Casimir bounds for spins 3/2 on a triangulated polyhedron with 10 vertices

All 10 sites have spin s = 3/2. H = Σ J Sᵢ·Sⱼ over 24 bonds:
J = 1 on the path 1–2–…–10, 1–4, 1–10, 2–4, 2–8, 2–9, 2–10, 3–8, 4–6, 4–8, 4–10, 5–7, 5–8, 6–10, 7–10, 8–10
Bound E₀, the lowest of its 1,048,576 energies, by splitting H into solvable pieces.

Bounds are rounded outwards (lower ones down, upper ones up). Gaps, the slack and its shares come from the printed numbers.

If H is a sum of pieces, E₀ is at least the sum of their lowest eigenvalues. S(A) sums the spins on the sites A, so S(A)² = Σ s(s+1) + 2Σ Sᵢ·Sⱼ. Two such spins of sizes a and b, coupled to c (written a ⊗ b → c), have S(A)·S(B) = [c(c+1) − a(a+1) − b(b+1)]/2. Images are under the 6 symmetries generated by (1 3)(5 6)(8 10) and (1 9)(4 8)(6 7).

Minimizing each bond, E₀ ≥ −24×(3/2)×(3/2 + 1) = −90. That would need S₄·S(1,2,3,5,6,8,10) = −7×3.75 = −26.25, below its minimum −17.25.

A star is a site with some of its neighbours. A linear program shares the couplings among stars:
  0.5 S₄·S(1,2,3,5,6,8,10) ≥ −0.5×(3/2)×(21/2 + 1) = −8.625; likewise S₈·S(2,3,4,5,7,9,10) and S₁₀·S(1,2,4,6,7,8,9)
  0.5 S₂·S(1,3,4,8,9,10) ≥ −0.5×(3/2)×(9 + 1) = −7.5
  0.5 S₅·S(4,6,7,8) ≥ −0.5×(3/2)×(6 + 1) = −5.25; likewise S₆·S(4,5,7,10) and S₇·S(5,6,8,10)
  0.5 S₁·S(2,4,10) ≥ −0.5×(3/2)×(9/2 + 1) = −4.125; likewise S₃·S(2,4,8) and S₉·S(2,8,10)
Pairs in several pieces get their full J: 2×0.5 = 1 on 1–2, 1–4, 2–4, 4–5, 4–8, 5–6 (and pairs equivalent by symmetry). So E₀ ≥ −3×8.625 − 7.5 − 3×5.25 − 3×4.125 = −61.5. No weights do better: ⟨Sᵢ·Sⱼ⟩ = −2.5 on 1–2, 2–3, 2–4, 2–8, 2–9, 2–10; −2.875 on 1–4, 1–10, 3–4, 3–8, 8–9, 9–10; −2.25 on 4–5, 4–6, 4–8, 4–10, 5–8, 6–10, 7–8, 7–10, 8–10; −3 on 5–6, 5–7, 6–7 obeys all such inequalities at this energy. But it makes S(1,2,4,10)² = 15 + 2×(−3×2.5 − 2×2.875 − 2.25) = −16, below its minimum 0.

Adding triangles and tetrahedra:
  0.25 S(1,2,4,10)² ≥ 0; likewise S(2,3,4,8)² and S(2,8,9,10)²
  0.5 S₂·S(1,3,9) ≥ −0.5×(3/2)×(9/2 + 1) = −4.125
  0.25 S(1,4,10)² ≥ 0.25×(1/2)×(3/2) = 0.1875; likewise S(3,4,8)² and S(8,9,10)²
  0.5 S(4,5,6)² ≥ 0.5×(1/2)×(3/2) = 0.375; likewise S(5,7,8)² and S(6,7,10)²
Pairs in several pieces get their full J: 2×0.5 = 1 on 1–2, 1–4, 2–4, 4–8 (and pairs equivalent by symmetry). Subtract the squares' s(s+1) terms, 9.75×3.75 = 36.5625. So E₀ ≥ −4.125 + 3×0.1875 + 3×0.375 − 36.5625 = −39. Bicliques such as S(2,4)·S(1,3,8,10) gain nothing.

S(A)², S(B)² and S(A)·S(B) commute, so mixed pieces are solvable too, bonded or not:
  (179/500) S₄·S(1,2,3,5,6,8,10) + (3/40) S(1,2,3,5,6,8,10)² is least at 3/2 ⊗ 7/2 → 2: (179/500)×(−27/4) + (3/40)×(63/4) = −4941/4000 [3 images]
  −(3/10) S₁·S(3,6,8,9) + (3/40) S(3,6,8,9)² is least at 3/2 ⊗ 3 → 9/2: −(3/10)×(9/2) + (3/40)×12 = −9/20 [3 images]
  −(3/10) S₅·S(1,2,9,10) + (171/1000) S(1,2,9,10)² is least at 3/2 ⊗ 1 → 5/2: −(3/10)×(3/2) + (171/1000)×2 = −27/250 [3 images]
  (179/500) S₅·S(4,6,7,8) + (67/1000) S(4,6,7,8)² is least at 3/2 ⊗ 4 → 5/2: (179/500)×(−15/2) + (67/1000)×20 = −269/200 [3 images]
  (2/125) S₂·S(1,3,9) − (21/1000) S(1,3,9)² is least at 3/2 ⊗ 9/2 → 3: (2/125)×(−33/4) − (21/1000)×(99/4) = −2607/4000
  −(209/500) S₄·S₇ ≥ −(209/500)×(3/2)×(3/2) = −1881/2000; likewise S₅·S₁₀ and S₆·S₈
Pairs in several pieces get their full J: 2×171/500 + 2×3/20 + 2/125 = 1 on 1–2; 171/500 + 2×3/20 − 21/500 − 2×3/10 = 0 on 1–3; 179/500 + 171/500 + 2×3/20 = 1 on 1–4, 2–4; 2×3/20 − 3/10 = 0 on 1–5, 1–6, 1–8, 2–5; 2×179/500 + 3/20 + 67/500 = 1 on 4–5, 4–8, 5–6; 3×3/20 + 2×67/500 − 3/10 − 209/500 = 0 on 4–7 (and pairs equivalent by symmetry). Subtract the squares' s(s+1) terms, (1317/250)×(15/4) = 3951/200. So E₀ ≥ −3×4941/4000 − 3×9/20 − 3×27/250 − 3×269/200 − 2607/4000 − 3×1881/2000 − 3951/200 = −32643/1000.

Any state's mean energy bounds E₀ from above. A collinear state with 2, 4, 6, 8 down frustrates 1–10, 2–4, 2–8, 4–6, 4–8, 5–7, 7–10, 9–10 and gives −16×2.25 + 8×2.25 = −18. In a coupled state Sᵢ acts as gᵢS(A) (projection theorem), with g = 1 at first. Joining A to B adds the energy K times the product S(A)·S(B), where K = Σ J gᵢgⱼ over the bonds between them:
  Align S(1,9) to 3: g = 1/2.
  Align S(4,7) to 3: g = 1/2.
  Align S(5,10) to 3: g = 1/2.
  Align S(6,8) to 3: g = 1/2.
  S(4,7) with S(6,8), 3 ⊗ 3 → 4: product (20 − 12 − 12)/2 = −2, K = 4×1×(1/2)×(1/2) = 1, energy −2; g scales by 1/2 and 1/2.
  S(4,6,7,8) with S(5,10), 4 ⊗ 3 → 1: product (2 − 20 − 12)/2 = −15, K = 8×1×(1/4)×(1/2) = 1, energy −15; g scales by (20 − 15)/2 = 5/2 and −3/2.
  S₃ with S(4…8,10), 3/2 ⊗ 1 → 1/2: product (0.75 − 3.75 − 2)/2 = −2.5, K = 2×1×(5/8) = 1.25, energy −3.125; g scales by (3.75 − 2.5)/0.75 = 5/3 and −2/3.
  S(1,9) with S(3…8,10), 3 ⊗ 1/2 → 7/2: product (15.75 − 12 − 0.75)/2 = 1.5, K = 2×1×(−5/12)×(1/2) + 2×1×(1/2)×(1/2) = 1/12, energy 0.125; g scales by (12 + 1.5)/15.75 = 6/7 and 1/7.
  S(1,3…10) with S₂, 7/2 ⊗ 3/2 → 2: product (6 − 15.75 − 3.75)/2 = −6.75, K = 2×1×(3/7) + 1×(5/21) + 2×1×(−5/84) + 1×(1/14) = 22/21, energy −99/14.
So E₀ ≤ −2 − 15 − 3.125 + 0.125 − 99/14 = −379/14, with S = 2.

method | certified E₀ | relative gap to −29.364
24 bonds | ≥ −90.000 | 206%
+ 462 stars | ≥ −61.500 | 109%
+ 24 triangles and tetrahedra | ≥ −39.000 | 33%
+ 93 bicliques | ≥ −39.000 | 33%
16 pieces as above | ≥ −32.643 | 11%
best mixed pieces found (0.2 s) | ≥ −32.128 | 9.4%
SDP, ⟨O†O⟩ ≥ 0 for O linear in the spins (12 moments, <0.1 s) | ≥ −38.812 | 32%
SDP, O quadratic (216 moments, 0.1 s) | ≥ −30.470 | 3.8%
collinear | ≤ −18.000 | 39%
coupled | ≤ −27.071 | 7.8%
matrix-product state (80 multiplets kept, S = 2, 2 s) | ≤ −29.364 | 0

Uncertified ⟨Sᵢ·Sⱼ⟩, averaged over images, in the matrix-product state (coupled state in brackets): −2.40 (−2.46) on 1–2, −1.17 (−0.50) on 1–4, 0.38 (0.11) on 2–4, −1.43 (−1.42) on 4–5, −1.13 (−1.42) on 4–8, −1.42 (−1.42) on 5–6. The last split's slack, −29.364 + 32.643 = 3.279, divides among its pieces by how far their means in that state (from unrounded correlations) exceed their minima:
piece | mean | minimum | share with images
−0.3 S₅·S(1,2,9,10) + 0.171 S(1,2,9,10)² | 0.335 | −0.108 | 41%
−0.3 S₁·S(3,6,8,9) + 0.075 S(3,6,8,9)² | −0.193 | −0.45 | 24%
0.358 S₄·S(1,2,3,5,6,8,10) + 0.075 S(1,2,3,5,6,8,10)² | −1.10 | −4941/4000 | 12%
0.358 S₅·S(4,6,7,8) + 0.067 S(4,6,7,8)² | −1.223 | −1.345 | 11%
−0.418 S₄·S₇ | −0.848 | −0.9405 | 8%
0.016 S₂·S(1,3,9) − 0.021 S(1,3,9)² | −0.52 | −2607/4000 | 4%